Ternary alloy on the bcc lattice: how to share the energy among clusters

The infinite bcc lattice consists of the integer points (x, y, z) with all three coordinates even or all odd, with metric R² = x² + y² + z². Each site holds an atom X, Y or Z. An X or Y has the energy −μ, and a pair of them has V, labelled by its symmetry class and species. Z has no energy.

class | R² | example | pairs per site
1 | 3 | (0,0,0) to (1,1,1) | 4
3 | 8 | (0,0,0) to (2,2,0) | 6

Bound the ground-state energy per site, E₀, for (V₁_XX, V₁_YY, V₁_XY, V₃_XX, V₃_YY, V₃_XY, μ_X, μ_Y) = (12, 1, −6, 8, 6, 1, 10, 12), (3, 3, 2, 3, 3, 1, 18, 34) and (6, 3, 4, 2, −1, −2, 28, 17).

With θ and P the fractions of sites and of ordered pairs that hold those species, the energy per site is E = 4V₁_XX P₁_XX + 4V₁_YY P₁_YY + 8V₁_XY P₁_XY + 6V₃_XX P₃_XX + 6V₃_YY P₃_YY + 12V₃_XY P₃_XY − μ_X θ_X − μ_Y θ_Y. If a cluster's energy ε averages to E over its symmetry images, then E₀ ≥ min ε. Equal shares divide each coefficient by the number of such terms in the cluster. Optimized shares, from a linear program, move weight between terms that are congruent under the lattice's symmetries. Consistent marginals also allow differences of congruent products that are not in H, which average to zero too. Every bound is checked exactly on all states. The clusters need not be nested, and a site's letter also stands for its value.

sites | cluster | terms in θ_X, θ_Y, P₁_XX, P₁_YY, P₁_XY, P₃_XX, P₃_YY, P₃_XY | states up to symmetry
5 | a (0,0,0), b (2,2,0), c (1,1,1), d (2,0,2), e (0,2,2) | 5, 5, 4, 4, 8, 6, 6, 12 | 45
6 | a (1,1,−1), b (2,0,0), c (0,2,0), d (1,−1,1), e (−1,1,1), f (0,0,2) | 6, 6, 6, 6, 12, 6, 6, 12 | 92
7 | a (0,0,0), b (0,2,0), c (2,2,0), d (1,1,1), e (0,0,2), f (2,0,2), g (2,2,2) | 7, 7, 6, 6, 12, 6, 6, 12 | 276
9 | a (0,0,0), b (2,0,0), c (0,2,0), d (2,2,0), e (1,1,1), f (0,0,2), g (2,0,2), k (0,2,2), l (2,2,2) | 9, 9, 8, 8, 16, 12, 12, 24 | 801

For (12, 1, −6, 8, 6, 1, 10, 12), take species X where 3x − z ≡ 0, 3, 6 mod 13; species Y for 1, 2, 4, 5; otherwise species Z (13-site cell). Its moments (θ_X, θ_Y, P₁_XX, P₁_YY, P₁_XY, P₃_XX, P₃_YY, P₃_XY) are (3/13, 4/13, 0, 1/13, 3/26, 1/39, 1/26, 1/13), so E₀ ≤ −100/13. The table gives a lowest state of each cluster under equal shares, and its lower bounds. Gaps, in brackets, are relative to the ordering energy (a uniformly random configuration’s energy minus this one’s), 34/9 + 100/13 = 1342/117. Consistent marginals gain nothing over optimized shares on these clusters. An entry “same” repeats the bound to its left.

sites | lowest state | equal | optimized
5 | ZZXYY | −64/5 (45%) | −100/13
6 | ZXYYXZ | −40/3 (49%) | same
7 | ZZZXZYY | −90/7 (45%) | −19/2 (16%)
9 | ZZZZXYYYY | −112/9 (41%) | −100/13

So E₀ = −100/13. On 5 sites equal shares pick ZZXYY, which, averaged over the cluster's symmetries, gives ⟨cˣ⟩ = 1 but ⟨aˣ⟩ = 0 (aˣ is 1 if a holds X, and otherwise 0), although these are congruent.

For (3, 3, 2, 3, 3, 1, 18, 34), take species X where 2x + z ≡ 0 mod 5; species Y for 1, 3; otherwise species Z (5-site cell). Its moments are (1/5, 2/5, 0, 1/10, 1/10, 0, 1/10, 1/10), so E₀ ≤ −57/5. Gaps, in brackets, are relative to the ordering energy, −68/9 + 57/5 = 173/45. Consistent marginals gain nothing over optimized shares on these clusters.

sites | lowest state | equal | optimized
5 | ZXZYY | −61/5 (21%) | −57/5
6 | ZXYYXZ | −38/3 (33%) | same
7 | XXYZYYY | −102/7 (82%) | −12 (16%)
9 | XXYYZYYYY | −44/3 (85%) | −57/5

So E₀ = −57/5.

For (6, 3, 4, 2, −1, −2, 28, 17), take species Y at (0,0,0); species X at (0,0,2); otherwise species Z, with periods (0,2,0), (2,0,2), (2,0,−2) (4-site cell). Its moments are (1/4, 1/4, 0, 0, 0, 1/12, 1/12, 1/6), so E₀ ≤ −59/4. Gaps, in brackets, are relative to the ordering energy, −85/9 + 59/4 = 191/36. Consistent marginals gain nothing over optimized shares on these clusters.

sites | lowest state | equal | optimized
5 | XXZYY | −25 (193%) | −59/4
6 | XYYYYX | −16 (24%) | same
7 | XXYZYYY | −194/7 (244%) | −140/9 (15%)
9 | XXXXZYYYY | −27 (231%) | −59/4

So E₀ = −59/4. On 5 sites equal shares pick XXZYY, which gives ⟨cʸ⟩ = 0 but ⟨aʸ⟩ = 1/2.

The linear programs for the two largest clusters took 0.09 s on 7 sites and 0.2 s on 9 sites.